Quantum free energy of a three-particle Fermi–Pasta–Ulam chain at T = 1

With ħ and Boltzmann's constant 1, H = (p_x² + p_y² + p_z²)/2 + V on the whole of space, and V = x² − xy + y² − yz + z² + x⁴ + (x − y)⁴ + (y − z)⁴ + z⁴. Bound F = −T ln Z, where Z = tr e^(−H/T).

Bounds are rounded outwards (lower ones down, upper ones up), and the gaps between them come from the printed numbers, unless stated otherwise.

Expanded, V = 2x⁴ − 4x³y + 6x²y² − 4xy³ + 2y⁴ − 4y³z + 6y²z² − 4yz³ + 2z⁴ + x² − xy + y² − yz + z².

Take a Gaussian state centred at 0 with covariances [1/4, 1/8, 1/16; 1/8, 5/16, 1/8; 1/16, 1/8, 1/4] in position and [5/3, −1/3, 0; −1/3, 5/3, −1/3; 0, −1/3, 5/3] in momentum. By Wick, ⟨x⁴⟩ = 3/16, ⟨x³y⟩ = 3/32, ⟨x²y²⟩ = 7/64, ⟨xy³⟩ = 15/128, ⟨y⁴⟩ = 75/256, ⟨y³z⟩ = 15/128, ⟨y²z²⟩ = 7/64, ⟨yz³⟩ = 3/32, ⟨z⁴⟩ = 3/16, ⟨x²⟩ = 1/4, ⟨xy⟩ = 1/8, ⟨y²⟩ = 5/16, ⟨yz⟩ = 1/8 and ⟨z²⟩ = 1/4, so ⟨H⟩ = 5/2 + 3/8 − 3/8 + 21/32 − 15/32 + 75/128 − 15/32 + 21/32 − 3/8 + 3/8 + 1/4 − 1/8 + 5/16 − 1/8 + 1/4 = 515/128. The covariances' product has eigenvalues (n + ½)² = (21 − 5√2)/48, 5/16, (21 + 5√2)/48, and those Bose occupations give the entropy S = Σ[(n + 1)ln(n + 1) − n ln n] ≈ 1.0419. Any state has ⟨H⟩ − TS ≥ F (Gibbs–Bogoliubov), so F ≤ 2.9816.

Oscillator states |n,m,l⟩ of frequencies 3, 3 and 3 have ⟨H⟩ = (1/3)n² + (2/3)nm + (1/3)m² + (2/3)ml + (1/3)l² + (5/2)n + (17/6)m + (5/2)l + 43/12, whose lowest values are 3.583, 6.417, 6.417, 6.750, 9.250, 9.917, 9.917. By Peierls's inequality their Boltzmann factors sum to at most Z, so all those with n, m, l ≤ 9 together give F ≤ 3.4258.

From below, V = (13/5)x² − (13/5)xy + (13/5)y² − (13/5)yz + (13/5)z² − 16/25 + P with P = (x² − 2/5)² + (x² − 2xy + y² − 2/5)² + (y² − 2yz + z² − 2/5)² + (z² − 2/5)² ≥ 0. Dropping P lowers every level, and leaves a harmonic well with floor −16/25, Hessian [26/5, −13/5, 0; −13/5, 26/5, −13/5; 0, −13/5, 26/5] and ω² = (26 − 13√2)/5, 26/5, (26 + 13√2)/5. The floor plus Σ T ln(2 sinh(ω/2T)), about −0.64000 + 0.27303 + 1.03231 + 1.43755, gives F ≥ 2.1028.

Another split, picked for its gap in a larger basis, is V = 7x² − 7xy + 7y² − 7yz + 7z² − 9 + P with P = (x² − 3/2)² + (x² − 2xy + y² − 3/2)² + (y² − 2yz + z² − 3/2)² + (z² − 3/2)². Now keep P, and let Π project on the harmonic well's states of few quanta. The levels of ΠHΠ bound F from above. Replacing P by the smaller PΠ(ΠPΠ)⁻¹ΠP (Bazley–Fox) bounds it from below, and changes only finitely many harmonic levels, so the rest sum exactly. Gaps are relative to the estimated mean energy above V's minimum, Δ ≈ 3.94.
quanta | states | F ≥ | F ≤ | gap/Δ | time
1 | 4 | −0.102 | 3.213 | 84% | <0.01 s
2 | 10 | 1.609 | 3.004 | 35% | 0.02 s
3 | 20 | 2.599 | 2.951 | 8.9% | 0.02 s
4 | 35 | 2.870 | 2.934 | 1.6% | 0.03 s
6 | 84 | 2.9226 | 2.9253 | 0.069% | 0.1 s
8 | 165 | 2.92410 | 2.92432 | 0.0056% | 0.4 s
11 | 364 | 2.9241827 | 2.9241898 | 0.00018% | 2 s
14 | 680 | 2.9241848 | 2.9241852 | 1.0×10⁻⁵% | 5 s
With 35 states the first levels lie in [3.270, 3.273], [4.68, 4.72], [6.00, 6.05], [6.19, 6.29], [6.23, 7.04], [6.97, 7.80], [7.73, 8.20]. With the first split, 84 states would leave an unrounded gap of 0.29% of Δ. That split's harmonic bound beats the first row's lower bound.

These are the bounds on F over a range of temperatures, with each simple method's parameters chosen anew.
T | harmonic: F ≥ | 680 states | Gaussian: F ≤ | Peierls: F ≤
2 | −0.108 | [1.217, 1.218] | 1.352 | 2.154
1 | 2.102 | [2.924, 2.925] | 2.982 | 3.426
1/2 | 2.577 | [3.239, 3.240] | 3.275 | 3.576
1/4 | 2.640 | [3.270, 3.271] | 3.301 | 3.580